Casimir inequalities for the spin-(5/2, ½) Heisenberg cross-coupled ladder

Each cell n ∈ ℤ has spins aₙ and bₙ of lengths 5/2 and ½ (ħ = 1), and

H = Σₙ [2 (aₙ·aₙ₊₁ + bₙ·bₙ₊₁) + aₙ·bₙ + aₙ·bₙ₊₁ + bₙ·aₙ₊₁].

Bound the ground-state energy per cell, e, in exact rationals by adding angular momenta.

Bounds and percentage ranges are rounded outwards (lower ends down, upper ends up), but a fraction's decimal after ≈ is rounded to the nearest. The gap and percentages come from the printed bounds.

Averaged over n, let x = ⟨aₙ·aₙ₊₁⟩, y = ⟨bₙ·bₙ₊₁⟩, z = ⟨aₙ·bₙ⟩ and u = ⟨aₙ·bₙ₊₁ + bₙ·aₙ₊₁⟩/2, so that e = 2x + 2y + z + 2u. A block here is two groups of spins, with one coupling inside each and one between them. The pairs in a group of total length A add up to [A(A + 1) − Σs(s + 1)]/2, and groups of lengths A ≥ B have a scalar product in [−B(A + 1), AB]. A block's lowest level, averaged over its images under the lattice's symmetries, is a linear inequality on the means, and a linear program combines these.

Single bonds give x ≥ −35/4, y ≥ −3/4, z ≥ −7/4 and u ≥ −7/4, so e ≥ −35/2 − 3/2 − 7/4 − 7/2 = −97/4 = −24.25.

Blocks of three spins:
- a₂·(a₁ + a₃) ≥ −5/2×(5 + 1), so x ≥ −15/2 (the last optimum had −35/4).
- With a₁ + a₂ of length 0, 1, 2, 3, 4 or 5, 4 b₁·(a₁ + a₂) + a₁·a₂ is at least −35/4, −47/4, −47/4, −43/4, −35/4 or −23/4, so x + 4z + 4u ≥ −47/4 (was −91/4).
- With a₂ + b₂ of length 2 or 3, 6 b₁·(a₂ + b₂) + a₂·b₂ is at least −9 − 7/4 = −43/4 or −12 + 5/4 = −43/4, so 6y + z + 6u ≥ −43/4 (was −67/4).
- With b₁ + b₂ of length 0 or 1, 2 a₂·(b₁ + b₂) + 7 b₁·b₂ is at least 0 − 21/4 = −21/4 or −7 + 7/4 = −21/4, so 7y + 2z + 2u ≥ −21/4 (was −49/4).
Then e = (13/7)x + (1/7)(x + 4z + 4u) + (1/5)(6y + z + 6u) + (4/35)(7y + 2z + 2u) ≥ −195/14 − 47/28 − 43/20 − 3/5 = −257/14 ≈ −18.3571. An optimal point is x = −15/2, y = −25/56, z = 19/56, u = −157/112.

Blocks of four spins:
- With a₂ + b₂ of length 2 or 3, (a₁ + a₃)·(a₂ + b₂) + 2 a₂·b₂ is at least −12 − 7/2 = −31/2 or −18 + 5/2 = −31/2, so x + z + u ≥ −31/4 (was −137/16).
- b₂·(b₁ + a₃ + b₃) ≥ −½×(7/2 + 1), so 2y + u ≥ −9/4 (was −257/112).
Then e = x + (x + z + u) + (2y + u) ≥ −15/2 − 31/4 − 9/4 = −35/2 = −17.5. An optimal point is x = −15/2, y = −1/2, z = 1, u = −5/4.

Blocks of up to five spins:
- With a₂ + b₂ of length 2 or 3, 6 (a₂ + b₂)·(a₁ + b₁ + a₃) + 13 a₂·b₂ is at least −78 − 91/4 = −403/4 or −117 + 65/4 = −403/4, so 12x + 6y + 13z + 18u ≥ −403/4 (was −205/2).
- b₂·(b₁ + b₃) ≥ −½×(1 + 1), so y ≥ −1/2.
Then e = (14/13)x + (1/13)(12x + 6y + 13z + 18u) + (4/13)y + (8/13)(2y + u) ≥ −105/13 − 31/4 − 2/13 − 18/13 = −903/52 ≈ −17.3654. An optimal point is x = −15/2, y = −1/2, z = 59/52, u = −5/4.

Blocks of six spins:
- With a₂ + b₂ of length 2 or 3, 3 (a₂ + b₂)·(a₁ + b₁ + a₃ + b₃) + 7 a₂·b₂ is at least −42 − 49/4 = −217/4 or −63 + 35/4 = −217/4, so 6x + 6y + 7z + 12u ≥ −217/4 (was −2863/52).
Then e = (8/7)x + (1/7)(6x + 6y + 7z + 12u) + (4/7)y + (2/7)(2y + u) ≥ −60/7 − 31/4 − 2/7 − 9/14 = −69/4 = −17.25. An optimal point is x = −15/2, y = −1/2, z = 5/4, u = −5/4.

All two-group blocks of up to six among seven consecutive spins (ordered a₁, b₁, a₂, …), with 10 unknowns, stay at −69/4.

From above, take products of blocks in which two groups at full length are coupled to their least total spin. The projection theorem gives the moments, and a bond between blocks has their product. Periods of 1, 2, 3 and 4 cells were searched.
- Single spins, repeated every two cells: point a₁, b₁ up and a₂, b₂ down. Then x = −25/4, y = −1/4, z = 5/4 and u = −5/4, so e ≤ −57/4 = −14.25.
- Pairs: nothing lower was found.
- Up to four spins, repeated every four cells: couple a₂ + b₂ + a₄ (spin 11/2) with a₃ to total spin 3, pointing down, so that, for example, ⟨b₂·a₃⟩ = −65/44, ⟨a₂·a₃⟩ = −325/44, ⟨bᶻ₂⟩ = −39/88, ⟨aᶻ₂⟩ = −195/88 and ⟨aᶻ₃⟩ = 15/8; point a₁, b₁, b₃ up and b₄ down. Then x = (−2×975/176 − 2×325/44)/4 = −2275/352, y = (−2×39/176 − 2×1/4)/4 = −83/352, z = (2×5/4 + 15/16 + 195/176)/4 = 25/22 and u = (−5×195/176 − 65/44 − 5/4 − 15/16)/8 = −405/352, so e ≤ −233/16 = −14.5625.

Numerically, locally translation-invariant density matrices on 7 spins certify e ≥ −16.933 (1 s for the best cluster tried), and a matrix-product state of bond dimension 32 certifies e ≤ −16.281 (2 s). The gap between the rational bounds −69/4 and −233/16 is 2.69, about 17% of |e| ≈ 16.281. By the numerical bounds, the rational lower bound's own error is 11 to 37% of that gap.

The matrix-product state has x = −7.1205, y = −0.3547, z = 1.1845 and u = −1.2576 (uncertified). Its excess over −69/4, which includes its own error, is the sum of each inequality's slack times its multiplier:

inequality | slack | multiplier | product
x ≥ −15/2 | 0.3795 | 8/7 | 0.4337
6x + 6y + 7z + 12u ≥ −217/4 | 2.5991 | 1/7 | 0.3713
y ≥ −1/2 | 0.1453 | 4/7 | 0.0830
2y + u ≥ −9/4 | 0.2830 | 2/7 | 0.0809

These products, from the rounded means, add up to 0.9689.

With coupling J on the z and u bonds, e = 2x + 2y + Jz + 2Ju. Other blocks then matter too:
- a₂·(a₁ + b₁ + a₃ + b₃) ≥ −5/2×(6 + 1), so x + u ≥ −35/4.
- b₂·(a₁ + b₁ + a₃ + b₃) ≥ −½×(6 + 1), so y + u ≥ −7/4.
- b₂·(a₁ + a₃) ≥ −½×(5 + 1), so u ≥ −3/2.
- With a₁ + a₂ + b₂ of length ½, 3/2, 5/2, 7/2, 9/2 or 11/2, 3 b₁·(a₁ + a₂ + b₂) + a₁·a₂ + a₁·b₂ + a₂·b₂ is at least −11, −11, −10, −8, −5 or −1, so x + 3y + 4z + 4u ≥ −11.

J | optimal x, y, z, u | e ≥
0 to 2 | −15/2, −1/2, 5/4, −5/4 | −16 − (5/4)J
2 to 7/3 | −29/4, −1/4, 5/4, −3/2 | −15 − (7/4)J
7/3 to 4 | −13/2, 1/6, 1/4, −3/2 | −38/3 − (11/4)J
4 to 8 | −77/12, 1/4, 1/6, −3/2 | −37/3 − (17/6)J